The magnetization curve of the spin-(½, 1, ½) Heisenberg comb with two-spin teeth

Each cell n ∈ ℤ has spins aₙ, bₙ and cₙ of lengths ½, 1 and ½ (ħ = 1), and

H = H₀ − h Sᶻ_total, with H₀ = Σₙ [aₙ·aₙ₊₁ + 2 aₙ·bₙ − 0.5 bₙ·cₙ].

Bound M, the ground state's Sᶻ per cell, for h ≥ 0.

Bounds on energies, M and h are rounded outwards (lower ones down, upper ones up). Widths come from the printed bounds.

Let e(h) be the ground-state energy per cell. At h = 1.6, the translates of

K = 0.6 a₁·a₂ + 0.4 a₂·a₃ + 0.6 a₁·b₁ + 1.4 a₂·b₂ − 0.1 b₁·c₁ − 0.4 b₂·c₂ − 0.5 aᶻ₁ − 1.2 aᶻ₂ + 0.1 aᶻ₃ − 0.6 bᶻ₁ − bᶻ₂ − 0.2 cᶻ₁ − 1.4 cᶻ₂

add up to H. The lowest sectors of K begin at −3.556 for total Sᶻ = ½ (66 states), −3.815 for 3/2 (47), −3.806 for 5/2 (23) and −3.572 for 7/2 (7). So e(1.6) ≥ −3.815.

Below, L ≤ e comes in the same way from clusters of up to ten spins, with optimized weights. These are separate certificates, which are not printed, and L(1.6) = −3.7972 improves on the bound from K. A matrix-product state with ⟨H₀⟩ ≤ ε and magnetization m (both rounded safely) gives e ≤ U = ε − hm, rounded up. Reversing all spins shows that M ≥ 0 for h > 0. A ground state at h is a trial state at h′, so (h′ − h)M ≤ U(h) − L(h′), and the best h′ on each side gives the last column. A cluster certificate proves M = 2 for h > 4.533.

h | ε | m | U | L | proved M
0 | −2.2793 | 0 | −2.2793 | −2.294 | within ±0.80
0.4 | −2.1906 | 1 | −2.5906 | −2.5965 | 0.74 to 1.01
0.8 | −2.1906 | 1 | −2.9906 | −2.9938 | 0.985 to 1.009
1.2 | −2.1906 | 1 | −3.3906 | −3.3944 | 0.992 to 1.017
1.6 | −2.1906 | 1 | −3.7906 | −3.7972 | 0.996 to 1.051
2 | −2.1338 | 1.0284 | −4.1906 | −4.211 | 0.99 to 1.31
2.4 | −1.5054 | 1.3217 | −4.6774 | −4.714 | 1.16 to 1.50
2.8 | −1.1957 | 1.4415 | −5.2319 | −5.281 | 1.29 to 1.57
3.2 | −0.9462 | 1.5249 | −5.8258 | −5.872 | 1.38 to 1.65
3.6 | −0.678 | 1.6037 | −6.4513 | −6.483 | 1.46 to 1.72
4 | −0.3279 | 1.6957 | −7.1107 | −7.139 | 1.56 to 1.82
4.4 | 0.279 | 1.8394 | −7.8143 | −7.835 | 1.68 to 1.97
4.8 | 1 | 2 | −8.6 | −8.6 | 2

The trial energy −2.1906 − h exceeds L(0.4) by at most 0.0059 and L(1.6) by at most 0.0066, so 1 − 0.0059/(h − 0.4) ≤ M ≤ 1 + 0.0066/(1.6 − h) in between. For 0.7 ≤ h ≤ 1.3, this keeps M within 0.980 to 1.022, where 1 is 1/2 of saturation. The trial state at h = 0.4 has, averaged over n, ⟨aᶻₙ⟩ = −0.139, ⟨bᶻₙ⟩ = 0.644, ⟨cᶻₙ⟩ = 0.495, ⟨aₙ·aₙ₊₁⟩ = −0.060, ⟨aₙ·bₙ⟩ = −0.971 and ⟨bₙ·cₙ⟩ = 0.376.

At h = 1.2, the rows 0.4 and 1.6 give (−2.5965 + 3.3906)/0.8 ≤ M ≤ (−3.3906 + 3.7972)/0.4. That interval depends on the cluster (a run of sites in the order a₁, b₁, c₁, a₂, …) as follows. The row a₁…a₃ beats the −3.815 of K on the same cluster, because K has simple weights in place of the optimal ones.

best of up to three clusters of each length, by the sum of both L | L(0.4) | L(1.6) | M(1.2) | width, as a part of saturation | time
a₁…a₂ | −2.654 | −3.873 | 0.92 to 1.21 | 15% | 0.05 s
a₁…b₂ | −2.641 | −3.836 | 0.93 to 1.12 | 9.5% | 0.05 s
a₁…c₂ | −2.635 | −3.835 | 0.94 to 1.12 | 9.0% | 0.07 s
a₁…a₃ | −2.605 | −3.807 | 0.982 to 1.041 | 3.0% | 0.2 s
a₁…b₃ | −2.602 | −3.8005 | 0.985 to 1.025 | 2.0% | 0.5 s
a₁…c₃ | −2.601 | −3.8005 | 0.987 to 1.025 | 1.9% | 0.8 s
first table (up to 10 spins) | −2.5965 | −3.7972 | 0.992 to 1.017 | 1.3% | 3 s

The rounded table can't prove an exactly flat plateau, but it limits how wide one can be. A state of magnetization M has ⟨H₀⟩ ≥ L + hM for every row of the first table. To be a ground state it must lie at or below every trial energy, which is possible only between the fields listed here for chosen values of M.

M | ⟨H₀⟩ ≥ | lowest h | highest h
0 | −2.294 | 0 | (−2.1906 + 2.294)/1 ≤ 0.11
1 | −2.1938 | (−2.1938 + 2.2793)/1 ≥ 0.08 | (−2.1338 + 2.1938)/(1.0284 − 1) ≤ 2.12